A wire network of eight cells at flux 1/12 per square

· · · · 1 ·
2 3 · · 4 ·
5 3 6 7 4 8

Equal digits mark the unit squares of one cell, and thin wires follow the cells' outlines. With f = 1/12 flux quanta per square, bound the lowest eigenvalue λ of (−i d/ds − a)², where a is the vector potential along a wire and junctions are Kirchhoff. In a superconductor, λ sets the Little–Parks shift of Tc.

Bounds are rounded outwards (lower ones down, upper ones up). Percentages come from the printed bounds.

From the picture's lower left corner, the junctions are at A(1, 2), B(4, 2), C(5, 2), D(0, 1), E(1, 1), F(2, 1), G(3, 1), H(4, 1), I(5, 1), J(1, 0), K(2, 0), L(3, 0), M(4, 0), N(5, 0). A ring of length P whose flux is δ from an integer costs at least (2πδ/P)². Share out each wire's kinetic energy among rings:

cells enclosed | wires | P | flux | level | share | share×level ≥
1 | BC BC′ | 4 | 1/12 | π²/576 | 1/2 | 0.0085
7 | GH GL HM LM | 4 | 1/12 | π²/576 | 1/2 | 0.0085
8 | IN IN′ | 4 | 1/12 | π²/576 | 1/2 | 0.0085
2, 3 | AD AF DE EJ FK JK | 8 | 1/4 | π²/256 | 1/2 | 0.0192
2, 5 | AD AE DJ EJ | 6 | 1/6 | π²/324 | 1/2 | 0.0152
1, 4, 8 | BC′ BH CI HM IN′ MN | 10 | 1/3 | π²/225 | 1/2 | 0.0219
3, 5, 6 | AE AF DE DJ FG GL JK KL | 10 | 1/3 | π²/225 | 1/2 | 0.0219
4, 6, 7 | BC BH CI FG FK GH IN KL LM MN | 10 | 1/3 | π²/225 | 1/2 | 0.0219

No wire's shares may exceed 1 in all, and each wire collects share×level from every ring through it. The phase θ is for later.

wire | cells beside it | ℓ | θ = 2πf∫x dy | share used | cost per probability
AD | 2 | 2 | 0 | 1 | 0.0192 + 0.0152 = 0.0344
AE | 2, 3 | 1 | −π/6 | 1 | 0.0152 + 0.0219 = 0.0371
AF | 3 | 2 | −π/3 | 1 | 0.0192 + 0.0219 = 0.0411
BC | 1, 4 | 1 | 0 | 1 | 0.0085 + 0.0219 = 0.0304
BC′ | 1 | 3 | −π/6 | 1 | 0.0085 + 0.0219 = 0.0304
BH | 4 | 1 | −2π/3 | 1 | 0.0219 + 0.0219 = 0.0438
CI | 4 | 1 | −5π/6 | 1 | 0.0219 + 0.0219 = 0.0438
DE | 2, 5 | 1 | 0 | 1 | 0.0192 + 0.0219 = 0.0411
DJ | 5 | 2 | 0 | 1 | 0.0152 + 0.0219 = 0.0371
EJ | 3, 5 | 1 | −π/6 | 1 | 0.0192 + 0.0152 = 0.0344
FG | 6 | 1 | 0 | 1 | 0.0219 + 0.0219 = 0.0438
FK | 3, 6 | 1 | −π/3 | 1 | 0.0192 + 0.0219 = 0.0411
GH | 7 | 1 | 0 | 1 | 0.0085 + 0.0219 = 0.0304
GL | 6, 7 | 1 | −π/2 | 1 | 0.0085 + 0.0219 = 0.0304
HM | 4, 7 | 1 | −2π/3 | 1 | 0.0085 + 0.0219 = 0.0304
IN | 4, 8 | 1 | −5π/6 | 1 | 0.0085 + 0.0219 = 0.0304
IN′ | 8 | 3 | −π | 1 | 0.0085 + 0.0219 = 0.0304
JK | 3 | 1 | 0 | 1 | 0.0192 + 0.0219 = 0.0411
KL | 6 | 1 | 0 | 1 | 0.0219 + 0.0219 = 0.0438
LM | 7 | 1 | 0 | 1 | 0.0085 + 0.0219 = 0.0304
MN | 4 | 1 | 0 | 1 | 0.0219 + 0.0219 = 0.0438

The cheapest wire bounds the whole, so λ ≥ 0.0304, set by BC, BC′, GH, GL, HM, IN, IN′ and LM. From above, London's trial state has constant modulus. If its phase winds (0, 0, 0, 0, 0, 0, 0, 0) times around the cells, its loop currents 2πj obey Kirchhoff's equations, with lengths as resistances and winding − flux as the source:

4j₁ − j₄ = −1/12
4j₂ − j₃ − j₅ = −1/12
−j₂ + 6j₃ − j₅ − j₆ = −1/6
−j₁ + 6j₄ − j₇ − j₈ = −1/6
−j₂ − j₃ + 4j₅ = −1/12
−j₃ + 4j₆ − j₇ = −1/12
−j₄ − j₆ + 4j₇ = −1/12
−j₄ + 4j₈ = −1/12

Thus j ≈ (−0.0323, −0.0444, −0.0499, −0.0458, −0.0444, −0.0441, −0.0433, −0.0323), and Σj×(right side) ≈ 0.03602. Times 4π², over the total length 28, this gives λ ≤ 0.05079. The windings (0, 0, 1, 0, 0, 0, 0, 0) give the next-lowest value, 0.1883.

Solving on each wire gives an exact count. The levels below k² number Σ⌊kℓ/π⌋ plus the negative pivots of the Hermitian matrix with diagonal Σ cot kℓ and off-diagonals −Σexp(iθ)/sin kℓ.

Here every kℓ is below π, so only the pivots count.

k | pivots, A to N | count
0.2236 | 8.57, 10.1, 6.53, 7.94, 6.87, 9.82, 11.1, 8.25, 6.52, 4.84, 6.02, 6.03, 5.07, 0.0030 | 0
0.2237 | 8.56, 10.1, 6.52, 7.94, 6.87, 9.82, 11.1, 8.24, 6.52, 4.84, 6.02, 6.03, 5.06, −0.0018 | 1

The count gives 0.049996 ≤ λ ≤ 0.050042. The rings reach 61% of that upper bound, and London's exceeds it by 1.5%.

The three methods at this and other fields:

flux f | rings' bound, best shares | λ | London's bound | windings
1/20 | 0.0114 | 0.0181 to 0.0182 | 0.0183 | (0, 0, 0, 0, 0, 0, 0, 0)
1/12 | 0.0309 | 0.049996 to 0.050042 | 0.0508 | (0, 0, 0, 0, 0, 0, 0, 0)
1/10 | 0.0440 | 0.0713 to 0.0714 | 0.0732 | (0, 0, 0, 0, 0, 0, 0, 0)
1/5 | 0.0810 | 0.180 to 0.181 | 0.200 | (0, 0, 1, 1, 0, 0, 0, 0)
3/10 | 0.122 | 0.222 to 0.223 | 0.242 | (0, 0, 1, 1, 0, 0, 0, 0)
2/5 | 0.0631 | 0.322 to 0.323 | 0.416 | (0, 0, 1, 1, 0, 1, 0, 0)
1/2 | 0.154 | 0.311 to 0.312 | 0.464 | (0, 0, 1, 1, 1, 0, 1, 1)